Density-matrix bounds for cyclic CH₃BS as the B–C bond stretches, (8e, 8o)

The model geometry is Cs, with these bond lengths in Å: C–S 1.87; B–C 1.54; B–S 1.74; C–H1, C–H2 1.09; B–H3 1.19. Angles: H1–C–B 121°, H3–B–C 149°. Dihedrals: H1–C–B–S −102°, S–C–B–H3 180°. From there B–C is set to r = 1.4, 1.54, 1.7, 1.8, 2, 2.2 and 2.4 Å, with the other exactly given coordinates fixed. At each point H is the Coulomb Hamiltonian of 8 electrons in the 8 natural orbitals of a ¹A′ CASSCF/cc-pVDZ solution, with 11 inner orbitals (9 a′, 2 a″) kept full. This finite model is defined by its integrals in double precision, and its lower bounds say nothing about the continuum.

Orbitals at 1.54 Å (Cs labels; main atomic weights):
1 (a′): σ(B–H3); H3 1s 41%, B 2s 28%, B 2p 20%
2 (a′): σ(B–C); B 2p 42%, C 2p 35%
3 (a″): mixed; S 3p 83%, B 2p 14%
4 (a′): σ(C–S); S 3p 53%, C 2p 41%
5 (a′): σ*(C–S); C 2p 46%, S 3p 40%
6 (a″): mixed; B 2p 60%, S 3p 14%, non-valence 20%
7 (a′): σ*(B–C, B–H3); B 2s 37%, H3 1s 21%, B 2p 15%
8 (a′): σ*(B–C, B–H3); B 2p 44%, H3 1s 30%

E(r) is H's lowest singlet eigenvalue, in millihartree (mEh) from −461.816 hartree. The correlation energy will mean its depth below the restricted Hartree–Fock solution of H that is reached from Φ, the closed-shell determinant of these orbitals with most weight in that state. How do the lower bounds hold up along this path, and do MP2 or coupled cluster fall below them?

Energy bounds are rounded outwards (lower ones down, upper ones up), and MP2, CCSD and CCSD(T) energies towards E. The bounds' gaps, and the percentages that follow, come from the printed numbers.

⟨H⟩ is linear in the one- and two-electron density matrices (the moments), so its minimum under conditions that every state obeys is a lower bound, here certified in interval arithmetic. The minimizing moments are called the optimum. With annihilators a, occupations n = a†a and their total N, ⟨B†B⟩ ≥ 0 for any linear combination B of monomials aa (D), a†a† (Q) or a†a (G). For aaa (T1) or a†aa (T2), the three-electron terms cancel in ⟨B†B + BB†⟩ ≥ 0. The moments are spin-invariant, and obey the sum rules ⟨X(N − 8)⟩ = ⟨XS_z⟩ = 0 for X = 1 or a†a.

Full CI gives the trial state Ψ (¹A′), which is numerically exact, so the gaps below are the lower bounds' own slack.
r | natural occupations | weight of Φ | correlation energy | E ≤
1.4 Å | 1.99 1.98 1.98 1.96 0.04 0.02 0.02 0.01 | 0.95 | 63.9 | −52.483
1.54 Å | 1.98 1.98 1.98 1.96 0.04 0.02 0.02 0.01 | 0.95 | 67.6 | −68.078
1.7 Å | 1.98 1.97 1.97 1.96 0.04 0.03 0.03 0.02 | 0.94 | 72.3 | −62.178
1.8 Å | 1.98 1.97 1.97 1.95 0.05 0.04 0.03 0.02 | 0.94 | 75.6 | −52.227
2 Å | 1.98 1.97 1.96 1.93 0.07 0.04 0.03 0.02 | 0.93 | 82.8 | −27.102
2.2 Å | 1.98 1.97 1.96 1.90 0.10 0.04 0.03 0.02 | 0.91 | 90.7 | −1.454
2.4 Å | 1.98 1.97 1.96 1.84 0.16 0.04 0.03 0.02 | 0.88 | 99.6 | 21.490

Lower bounds, with each gap as a share of the correlation energy:
r | DQ | DQG | DQG+T1 | DQG+T1+T2
1.4 Å | −218.2 (259%) | −59.83 (11%) | −54.63 (3.4%) | −52.689 (0.32%)
1.54 Å | −251.4 (271%) | −76.18 (12%) | −70.36 (3.4%) | −68.329 (0.37%)
1.7 Å | −284 (307%) | −70.94 (12%) | −64.64 (3.4%) | −62.493 (0.44%)
1.8 Å | −356 (402%) | −61.36 (12%) | −54.86 (3.5%) | −52.591 (0.48%)
2 Å | −524 (600%) | −36.99 (12%) | −30.22 (3.8%) | −27.577 (0.57%)
2.2 Å | −672 (739%) | −12.20 (12%) | −5.19 (4.1%) | −2.031 (0.64%)
2.4 Å | −801 (826%) | 9.75 (12%) | 17.11 (4.4%) | 20.857 (0.64%)
mean seconds | 0.1 | 0.2 | 0.5 | 4.2

Next is the DQG optimum, uncertified. An eigenvalue is the least value of a condition's mean square over B with coefficients of norm 1 (– if above −10⁻⁵).
r | DQG gap | largest difference from Ψ's occupations | T1 eigenvalue | T2 eigenvalue | gap closed by T1
1.4 Å | 7.347 | 0.0063 | −0.0055 | −0.0088 | 71%
1.54 Å | 8.102 | 0.0077 | −0.0067 | −0.010 | 72%
1.7 Å | 8.762 | 0.0088 | −0.0072 | −0.011 | 72%
1.8 Å | 9.133 | 0.0093 | −0.0074 | −0.011 | 71%
2 Å | 9.888 | 0.010 | −0.0079 | −0.013 | 68%
2.2 Å | 10.746 | 0.011 | −0.0088 | −0.014 | 65%
2.4 Å | 11.74 | 0.012 | −0.010 | −0.016 | 63%

At 1.54 Å, Ψ has the leading weights |22220000⟩ 0.949, |22202000⟩ 0.015, |22020200⟩ 0.0074 (digits are occupations of that point's natural orbitals, in order). The DQG optimum violates T1, for example on orbitals 3 [mixed], 4 [σ(C–S)], 5 [σ*(C–S)] and 6 [mixed]. Take B₁ = a₅↓a₄↑a₃↑ and B₂ = a₆↑a₃↓a₃↑ (braces are anticommutators).
rounded mean of | Ψ | DQG
{B₁†, B₁} = n₃↑n₄↑n₅↓ + (1−n₃↑)(1−n₄↑)(1−n₅↓) = 1 − n₃↑ − n₄↑ − n₅↓ + n₃↑n₄↑ + n₃↑n₅↓ + n₄↑n₅↓ | 0.0053 | 0.0018
{B₂†, B₂} = n₃↑n₃↓n₆↑ + (1−n₃↑)(1−n₃↓)(1−n₆↑) | 0.0006 | −0.0004
{B₁†, B₂} = [n₃↑ + (1−n₃↑)]a†₄↑a†₅↓a₆↑a₃↓ = a†₄↑a†₅↓a₆↑a₃↓ | 0.0009 | 0.0033
The last column's −0.0004 for B₂ is already impossible, and the cross term makes it worse. For B = B₁ − B₂, ⟨B†B + BB†⟩ = 0.0018 − 0.0004 − 2×0.0033 = −0.0052, against 0.0041 in Ψ. Alone, this 2×2 block gives E ≥ −76.01, closing 2.1% of the gap.

That optimum also violates T2, for example on orbitals 3 [mixed], 4 [σ(C–S)], 5 [σ*(C–S)] and 6 [mixed]. Take B₁ = a†₆↓a₆↑a₄↓ and B₂ = a†₅↑a₆↑a₃↑.
rounded mean of | Ψ | DQG
{B₁†, B₁} = n₄↓n₆↑(1−n₆↓) + (1−n₄↓)(1−n₆↑)n₆↓ = n₆↓ + n₄↓n₆↑ − n₄↓n₆↓ − n₆↑n₆↓ | 0.0034 | 0.0019
{B₂†, B₂} = n₃↑(1−n₅↑)n₆↑ + (1−n₃↑)n₅↑(1−n₆↑) | 0.0008 | −0.0008
{B₁†, B₂} = −[n₆↑ + (1−n₆↑)]a†₄↓a†₅↑a₆↓a₃↑ = −a†₄↓a†₅↑a₆↓a₃↑ | −0.0009 | −0.0033
The last column's −0.0008 for B₂ is already impossible, and the cross term makes it worse. For B = B₁ + B₂, ⟨B†B + BB†⟩ = 0.0019 − 0.0008 − 2×0.0033 = −0.0055, against 0.0024 in Ψ. Alone, this 2×2 block gives E ≥ −76.05, closing 1.6% of the gap.

At 2.4 Å, where the DQG gap is largest in mEh, Ψ has the leading weights |22220000⟩ 0.877, |22202000⟩ 0.070, |22020200⟩ 0.011. The DQG optimum violates T1, for example on orbitals 3 [σ(C–S)], 4 [σ(B–C)] and 6 [σ*(C–S)]. Take B₁ = a₆↓a₄↑a₃↑ and B₂ = a₆↑a₄↓a₃↑.
rounded mean of | Ψ | DQG
{B₁†, B₁} = n₃↑n₄↑n₆↓ + (1−n₃↑)(1−n₄↑)(1−n₆↓) = 1 − n₃↑ − n₄↑ − n₆↓ + n₃↑n₄↑ + n₃↑n₆↓ + n₄↑n₆↓ | 0.003 | −0.001
{B₂†, B₂} = n₃↑n₄↓n₆↑ + (1−n₃↑)(1−n₄↓)(1−n₆↑) | 0.002 | −0.002
{B₁†, B₂} = [n₃↑ + (1−n₃↑)]a†₄↑a†₆↓a₆↑a₄↓ = a†₄↑a†₆↓a₆↑a₄↓ | 0.001 | 0.005
The last column's −0.002 for B₂ is already impossible, and the cross term makes it worse. For B = B₁ − B₂, ⟨B†B + BB†⟩ = −0.001 − 0.002 − 2×0.005 = −0.013, against 0.003 in Ψ. Alone, this 2×2 block gives E ≥ 9.96, closing 1.8% of the gap.

That optimum also violates T2, for example on orbitals 1 [σ(B–H3)], 4 [σ(B–C)] and 8 [σ*(B–H3)]. For B = a†₄↓a₈↑a₁↑, {B†, B} = n₁↑(1−n₄↓)n₈↑ + (1−n₁↑)n₄↓(1−n₈↑) = n₄↓ − n₁↑n₄↓ + n₁↑n₈↑ − n₄↓n₈↑ has the mean 0.001 in Ψ, but −0.003 in that optimum. Alone, this inequality gives E ≥ 9.93, closing 1.5% of the gap.

MP2, CCSD (iterated from the CISD amplitudes) and CCSD(T) are floating-point values for the same H, on the restricted Hartree–Fock solution that Φ relaxes to.
r | HOMO–LUMO gap (hartree) | MP2 | CCSD | CCSD(T)
1.4 Å | 0.66 | −36.1 | −52.06 | −52.310
1.54 Å | 0.64 | −49.8 | −67.58 | −67.882
1.7 Å | 0.62 | −41.7 | −61.60 | −61.96
1.8 Å | 0.61 | −30.3 | −51.58 | −51.98
2 Å | 0.56 | −2.4 | −26.30 | −26.79
2.2 Å | 0.51 | 26.4 | −0.40 | −1.04
2.4 Å | 0.43 | 53.1 | 22.96 | 21.99
All the values shown lie above the upper bounds, and so above E.

One point's lower bound and another's upper bound enclose E(2.4 Å) − E(1.54 Å), which the trial energies put at 89.568.
conditions | at least | at most | width over that
DQG | 9.75 − (−68.078) = 77.828 | 21.490 − (−76.18) = 97.67 | 22%
DQG+T1 | 17.11 − (−68.078) = 85.188 | 21.490 − (−70.36) = 91.85 | 7.4%
DQG+T1+T2 | 20.857 − (−68.078) = 88.935 | 21.490 − (−68.329) = 89.819 | 0.99%
DQG+T1 proves that 1.54 Å is the lowest of these points in this orbital space, whereas DQG cannot rule out 1.7 Å.